Bose–Hubbard model on the chain at filling 3

Each site of the infinite chain holds any number of bosons, n = b†b. A site has 2 neighbours.
H = −Σ_⟨ij⟩ K_ij + Σ u_i, with K_ij = b_i†b_j + h.c. and u = 20n(n − 1).
Bound e, the lowest energy per site at mean density ⟨n⟩ = 3.

Bounds and percentage ranges are rounded outwards (lower ends down, upper ends up). Gaps and other percentages come from the printed numbers.

Anderson's bound writes H as a sum of overlapping cluster Hamiltonians h, each at least its lowest level. A chemical potential handles the density: replacing u by v = u − 85n shifts e by −255. Each h conserves N = Σ n, so small N can be diagonalized (levels at or near the minimum are rounded down, to certified floors). For the tail of large N, h is bounded by a sum of one-site floors, since ±K_ij ≤ n_i + n_j.
A bond has h = −K₁₂ + ½(v₁ + v₂). On |3, 3⟩, |4, 2⟩, |5, 1⟩, |6, 0⟩ (symmetrized) it is [−135, −2√6, 0, 0; −2√6, −115, −√10, 0; 0, −√10, −55, −√6; 0, 0, −√6, 45]. For N = 0…6 the lowest levels are 0, −43.5, −85.198, −109.5713, −130.5844, −135.6854, −136.14185. For whole n the floor is 10n² − 53.5n ≥ 20n − 134 on each end, so h ≥ 20N − 268, which is at least −128 from N = 7 on. So e ≥ 255 − 136.14185 ≥ 118.8581.

Trial states bound e from above. The best Gutzwiller product of one-site states that was found has n = 3. On-site energy 120 and hopping 0 give e ≤ 120.0000. Products of clusters of 2 sites, holding 1/2 of the bonds, give 119.7040. A pair gas starts from n = 3 everywhere, with energy 120. Exciting a bond to (|4, 2⟩ + |2, 4⟩)/√2 costs Δ = 40, with matrix element τ = 2√6. Let ψ be the square root of a distribution that excites disjoint bonds with weight y² each, y = 0.12. As ψ ≥ 0 and no off-diagonal element of H is positive, other hops can be dropped, and a bond that is excited with probability w adds at most w(Δ − 2τ/y). The monomer–dimer recursion gives w ≥ 0.013806. With 1 bond per site that adds at most −0.5750, so e ≤ 119.4250. Matrix-product states of bond dimension 2, 4, 8 and 12 give 119.6936, 119.4026, 119.4025 and 119.4025.

In the table, a cluster's bonds first have equal weights within a class, each with its share of its ends. Then each u, n and bond gets its own weight. The chemical potential is optimized for every entry. Sectors up to the listed N are certified one by one, on symmetric states, which hold the lowest level by Perron–Frobenius. A star is all the bonds at one site. An asterisk means that the tail's floor is reached, so a higher N could do better. Gaps from the reweighted bounds to 119.4025 are relative to T = 1.19, the size of the hopping energy in the matrix-product state.
clusters | sites | N ≤ | states in the largest sector | e ≥ (equal) | e ≥ (reweighted) | gap | seconds
bonds | 2 | 24 | 13 | 118.8581 | 118.8581 | 46% | 0.09
stars | 3 | 12 | 49 | 119.2034 | 119.3065 | 8.1% | 0.2
4 consecutive sites | 4 | 19 | 770 | 119.2725 | 119.3811 | 1.8% | 1
5 consecutive sites | 5 | 30 | 23256 | 119.3051 | 119.3963 | 0.52% | 40
6 consecutive sites | 6 | 28 | 118728 | 119.3244 | 119.3981* | 0.37% | 150

For the 6 consecutive sites, leaving the weights of n, of u or of the bonds unoptimized gives 119.3413, 119.3360 or 119.3705. With all weights free, also making equivalent sites agree on every P(n) up to n = 6 gives 119.4000. Thus 119.4000 ≤ e ≤ 119.4025, and the Gutzwiller bound is too high by 50% to 51% of T.

With the hopping scaled by s, using reweighted 4 consecutive sites:
s | e ≥ | Gutzwiller e ≤ | its largest |⟨b⟩|
1/4 | 119.9623 | 120.0000 | 0
1/2 | 119.8486 | 120.0000 | 0
3/4 | 119.6561 | 120.0000 | 0
5/4 | 119.0200 | 120.0000 | 0
3/2 | 118.5706 | 119.9892 | 0.41
2 | 117.4102 | 119.3557 | 1.00
As e is concave in s, the true hopping energy at s = 1 is at least (119.02 − 119.4025)/0.25 = −1.53 and at most (119.4025 − 119.6561)/0.25 = −1.0144.